Replacing the long-range repulsion in an acyclic C₁₀H₁₂ hydrocarbon by a short-range lower bound

The molecule is C₁₀H₁₂, with the SMILES C=CC=CC(=C)C=CC=C. Its 10 carbons, numbered in that order, have one π orbital each, and the nine bonds are 1–2–3–4–5–6, 7–8–9–10 and 5–7. The Hamiltonian is H = −t Σ hᵢⱼ + U Σ nᵢ↑nᵢ↓ + Σ Vᵢⱼ(nᵢ − 1)(nⱼ − 1), where hᵢⱼ = Σσ (c†ᵢσ cⱼσ + h.c.) hops along a bond. Here t = 2.4 eV and U = 11.13 eV. The geometry is idealized as flat, with bonds of 1.4 Å and 120° angles; 1–2–3–4, 2–3–4–5, 3–4–5–7, 4–5–7–8, 5–7–8–9 and 7–8–9–10 are trans. The last sum has each pair of atoms once. At r Å apart, Vᵢⱼ is the Mataga–Nishimoto form U/(1 + Ur/14.4) rounded to 0.01 eV, which at the shortest distances gives 5.35 eV at 1.40 Å, 3.87 eV at 2.425 Å and 3.52 eV at 2.80 Å.

E₀ is the lowest energy of this finite Pariser–Parr–Pople model with 10 π electrons. How much of the repulsion can a short-range model keep, while staying below it as an operator?

Bounds are rounded outwards (lower ones down, upper ones up), and the uniform repulsion W is rounded down. Errors come from the printed numbers.

Up to one-body terms the repulsion is ½Σᵢⱼ Vᵢⱼnᵢnⱼ, with Vᵢᵢ = U. Its rows for inequivalent atoms are:
atom 1: 11.13, 5.35, 3.87, 2.88, 2.34, 2.27, 1.95, 1.68, 1.47, 1.31
atom 2: 5.35, 11.13, 5.35, 3.87, 2.88, 2.62, 2.34, 1.95, 1.68, 1.47
atom 3: 3.87, 5.35, 11.13, 5.35, 3.87, 3.52, 2.88, 2.34, 1.95, 1.68
atom 4: 2.88, 3.87, 5.35, 11.13, 5.35, 3.87, 3.87, 2.88, 2.34, 1.95
atom 5: 2.34, 2.88, 3.87, 5.35, 11.13, 5.35, 5.35, 3.87, 2.88, 2.34
atom 6: 2.27, 2.62, 3.52, 3.87, 5.35, 11.13, 3.87, 3.52, 2.62, 2.27

Put xᵢ = nᵢ − 1, so that Σxᵢ = 0; all eigenvalues below are on such neutral vectors. If V − W is positive semidefinite on them, dropping ½x·(V − W)x can only lower the energy. This is Onsager's argument, and it leaves the repulsion W and a one-body potential. The simpler model's ground state, tried in the full H, also gives an upper bound. A uniform on-site W can be as large as V's least eigenvalue, 4.715 eV, whose charge pattern is (0.05, −0.11, 0.27, −0.39, 0.66, −0.30, −0.39, 0.27, −0.11, 0.05). With W = 4.71 eV, the dropped term's mean in H's numerical ground state is spread over V's eigenvectors as follows.

eigenvalue v | ⟨x²⟩ along it | ½(v − 4.71)⟨x²⟩
4.715 | 0.5362 | 0.001
5.022 | 0.5061 | 0.079
5.215 | 0.4418 | 0.112
5.678 | 0.4254 | 0.206
6.337 | 0.3929 | 0.320
7.547 | 0.1996 | 0.283
8.032 | 0.1530 | 0.254
11.861 | 0.0857 | 0.306
16.588 | 0.0283 | 0.168

A small semidefinite program then chooses, for each of three ranges, a W that is positive semidefinite on neutral vectors and makes that mean nearly least, and V − W ⪰ 0 is checked exactly after rounding. The table has one entry of each symmetry class where some W isn't 0.

atom or pair | V | W on-site | W up to one bond | W up to two bonds
1 | 11.13 | 6.78 | 7.64 | 9.00
2 | 11.13 | 4.29 | 7.30 | 8.46
3 | 11.13 | 4.54 | 5.43 | 6.81
4 | 11.13 | 5.70 | 5.51 | 6.62
5 | 11.13 | 3.14 | 6.72 | 6.47
6 | 11.13 | 6.09 | 7.43 | 7.16
1–2 | 5.35 | 0 | 1.95 | 3.06
2–3 | 5.35 | 0 | 0.82 | 2.02
3–4 | 5.35 | 0 | 0.30 | 1.01
4–5 | 5.35 | 0 | 0.94 | 1.13
5–6 | 5.35 | 0 | 1.37 | 1.21
1–3 | 3.87 | 0 | 0 | 0.97
2–4 | 3.87 | 0 | 0 | 0.53
3–5 | 3.87 | 0 | 0 | 0.08
4–6 | 3.87 | 0 | 0 | 0.02
4–7 | 3.87 | 0 | 0 | 0.47

Each interacting model's energy is certified by Barta's inequality in Lieb's cone of spin-reflection-positive states, in about 0.2 s. The best determinant found, which breaks spin symmetry with |n↑ − n↓| up to 0.76, gives −14.706 eV, which is 2.259 eV above the last row's upper bound. Errors are measured from that bound, as shares of this correlation energy.

W | largest eigenvalue of V − W | dropped term's mean in H's state | Σ⟨nᵢ↑nᵢ↓⟩ in the simpler model | E₀ ≥ | E₀ ≤ | lower bound's error
none (Hartree) | 16.59 | 8.250 | 2.50 | −28.604 | −13.266 | 515%
uniform on-site | 11.88 | 1.729 | 1.62 | −18.928 | −16.679 | 87%
on-site | 11.48 | 1.241 | 1.53 | −18.372 | −16.764 | 62%
up to one bond | 8.29 | 0.626 | 1.47 | −17.635 | −16.917 | 30%
up to two bonds | 4.79 | 0.253 | 1.41 | −17.228 | −16.956 | 12%
all of V | 0.00 | 0.000 | 1.38 | −16.966 | −16.965 | –

Cutting V off in the fluctuations x, while keeping the one-body potential, isn't safe. Taking U alone or U and the bonds' Vᵢⱼ as W leaves least eigenvalues of −6.42 and −7.64 eV in V − W, and gives energies of about −11.537 and −17.017 eV, the first of which is above E₀.